Bounds on the magnetization of the Hubbard model of poly(p-phenylene vinylene)

An infinite chain of C8H6 units is modelled by one π orbital on each of the sites A, B, C, D, E, F, G, L (carbon). Each cell's bonds, with the far end's cell offset in brackets, are of four types:
  α: G–L, with t = 2.6
  β: A–B, A–F, C–D, D–E, with t = 2.4
  γ: B–C, E–F, with t = 2.4
  δ: D–G, L–A(1), with t = 2.2
Coordination numbers are 3 for A and D, and 2 for B, C, E, F, G and L.

  H = −Σ_bonds t T_ij + Σ_sites (U/2) q_i²,

with T_ij = Σ_σ (c†_iσ c_jσ + h.c.) and q_i = n_i − 1. Here U = 6. Energies are in eV. There are n = 15/16 electrons per site, or 15/2 per cell (the neutral chain has 8 per cell, so it is doped). Let m be twice the total Sᶻ per site, and e(m) the lowest energy per site at that m. How large can m be in a ground state, with and without a field term −b m?

Bounds are rounded outwards (lower ones down, upper ones up), the lines' intercepts down and trial values Φ up; a tiny safety margin can shift even round values. Percentages come from the printed numbers, and the percentage of saturation is rounded up.

Lower bounds come from Anderson's argument. In a symmetry-averaged state equivalent terms have equal means, so one cell of H − μ Σ q_i − 2bSᶻ has the same mean as any cluster operator h with the same total coefficient for each type of term. That mean is at least the lowest level of h over all particle numbers, or the sum of these if several clusters share h. The equivalent sites are A ~ D, B ~ C ~ E ~ F and G ~ L. The coefficients are optimized on the sites C0 D0 G0 L0 (I) and A0 B0 C0 D0 (II), and then on B0 C0 D0 E0 F0 G0 L0, there with T_ij and S_i·S_j allowed on further pairs (S_i the spin at i), in 4 s a point. Sites are named by position, so B1 is site B of cell 1. Upper bounds are from matrix-product states of bond dimension up to 56. The gap between the two is given relative to the energy 2.123 that the lowest trial state gains over uncorrelated sites, filled at random so as to minimize just the on-site terms. These have energy 0.188.

At m = 5/16, with sites numbered from 1 as listed, the coefficients on four sites, at μ = −0.95 and b = 1.83, round to
  h on I = −2.6 T_34 − 2.74 T_12 − 4.4 T_23 + 4.35 q_2² + 1.03 q_1² + 5.5 q_3² + 0.5 q_4² + 1.24 q_2 + 0.64 q_1 + 1.84 q_3 + 0.06 q_4 − 2.98 Sᶻ_2 − 1.14 Sᶻ_1 − 5.65 Sᶻ_3 − 1.67 Sᶻ_4.
  h on II = −6.86(T_12 + T_34)/2 − 4.8 T_23 + 1.65(q_1² + q_4²)/2 + 10.97(q_2² + q_3²)/2 + 0.66(q_1 + q_4)/2 + 3.16(q_2 + q_3)/2 − 4.34(Sᶻ_1 + Sᶻ_4)/2 − 13.5(Sᶻ_2 + Sᶻ_3)/2.
With 0, 1, 2, … electrons the lowest levels are about 7.60, −3.18, −7.23, −9.566, −9.564, −8.82, −5.17, 1.30, 15.16 on I; 8.80, −4.30, −9.79, −12.168, −12.168, −11.24, −7.42, 0.35, 16.44 on II. The proved minima give e ≥ [−9.5661 − 12.1685 + 0.95 × 0.5 + 1.83 × 2.5]/8 ≥ −2.086. A separate certificate, not shown, has less rounded coefficients, and its own minima over all particle numbers give −2.085.

At m = 13/16, the coefficients on four sites, at μ = −1.09 and b = 3.57, round to
  h on I = −2.6 T_34 − 2.52 T_12 − 4.4 T_23 + 3.19 q_2² + 1.51 q_1² + 4.85 q_3² + 1.15 q_4² + 1.02 q_2 + 0.93 q_1 + 1.63 q_3 + 0.55 q_4 − 7.05 Sᶻ_2 − 4.4 Sᶻ_1 − 11.04 Sᶻ_3 − 3.24 Sᶻ_4.
  h on II = −7.08(T_12 + T_34)/2 − 4.8 T_23 + 2.81(q_1² + q_4²)/2 + 10.49(q_2² + q_3²)/2 + 1.16(q_1 + q_4)/2 + 3.43(q_2 + q_3)/2 − 7.23(Sᶻ_1 + Sᶻ_4)/2 − 24.16(Sᶻ_2 + Sᶻ_3)/2.
The levels are about 6.57, −5.96, −11.09, −12.862, −12.865, −10.99, −7.72, −0.50, 14.83 on I; 8.71, −6.64, −14.04, −15.692, −15.695, −13.87, −10.92, −0.75, 17.89 on II. The proved minima give e ≥ [−12.8651 − 15.6951 + 1.09 × 0.5 + 3.57 × 6.5]/8 ≥ −0.602. A separate certificate with less rounded coefficients gives −0.601.

The table's other lower bounds, including all those on 7 sites, come from separate certificates that are not shown. Unless stated otherwise, what follows uses the better lower bound in each row. Full polarization is m = 15/16. Each certificate holds at every m, as a line of slope b below e(m).
m | lower bound, 4 sites | lower bound, 7 sites | upper bound | gap | the better bound's line
0 | −2.446 | −2.066 | −1.935 | 6.2% | −2.066 + 0.004m
5/16 | −2.085 | −1.766 | −1.597 | 8.0% | −2.281 + 1.645m
7/16 | −1.827 | −1.549 | −1.412 | 6.5% | −2.361 + 1.854m
9/16 | −1.474 | −1.295 | −1.189 | 5.0% | −2.561 + 2.249m
11/16 | −1.047 | −0.964 | −0.887 | 3.6% | −2.962 + 2.906m
13/16 | −0.601 | −0.571 | −0.535 | 1.7% | −3.271 + 3.323m
15/16 | −0.154 | −0.154 | −0.150 | 0.19% | –
At full polarization any large enough b will do, so no line is listed.

Without a field, no line may lie above a trial energy at the ground state's m. Here the state with m = 0 reaches −1.935, so m ≤ (−1.935 + 2.281)/1.645 ≤ 0.22. That is 24% of saturation at most. By convexity and spin reversal e(0) is the minimum, so full polarization costs at least −0.154 + 1.935 = 1.781 and at most −0.150 + 2.066 = 1.916 eV per site. To beat the state with m = 13/16, saturation needs b ≥ (−0.154 + 0.535)/0.125 ≥ 3.048.

In a field, m minimizes e − bm. A line a + sm and a trial value Φ of e − bm then require a + (s − b)m ≤ Φ.
  At b = 0.7 the state with m = 0 reaches −1.935, so m ≤ (−1.935 + 2.281)/(1.645 − 0.7) ≤ 0.37.
  At b = 1.3 the state with m = 5/16 reaches −2.003, so m ≤ (−2.003 + 2.561)/(2.249 − 1.3) ≤ 0.59.
  At b = 2 the state with m = 9/16 reaches −2.314, so m ≥ (−2.314 + 2.066)/(0.004 − 2) ≥ 0.12 and m ≤ (−2.314 + 2.962)/(2.906 − 2) ≤ 0.72.
  At b = 2.7 the state with m = 11/16 reaches −2.743, so m ≥ (−2.743 + 2.361)/(1.854 − 2.7) ≥ 0.45 and m ≤ (−2.743 + 3.271)/(3.323 − 2.7) ≤ 0.85.

Convexity also brackets the field that holds a given m between chords:
  m = 5/16: b ≥ (−1.766 + 1.935)/0.3125 ≥ 0.54 and b ≤ (−1.189 + 1.766)/0.25 ≤ 2.31
  m = 7/16: b ≥ (−1.549 + 1.935)/0.4375 ≥ 0.88 and b ≤ (−0.887 + 1.549)/0.25 ≤ 2.65
  m = 9/16: b ≥ (−1.295 + 1.597)/0.25 ≥ 1.20 and b ≤ (−0.535 + 1.295)/0.25 ≤ 3.04
  m = 11/16: b ≥ (−0.964 + 1.189)/0.125 ≥ 1.80 and b ≤ (−0.150 + 0.964)/0.25 ≤ 3.26
  m = 13/16: b ≥ (−0.571 + 0.887)/0.125 ≥ 2.52 and b ≤ (−0.150 + 0.571)/0.125 ≤ 3.37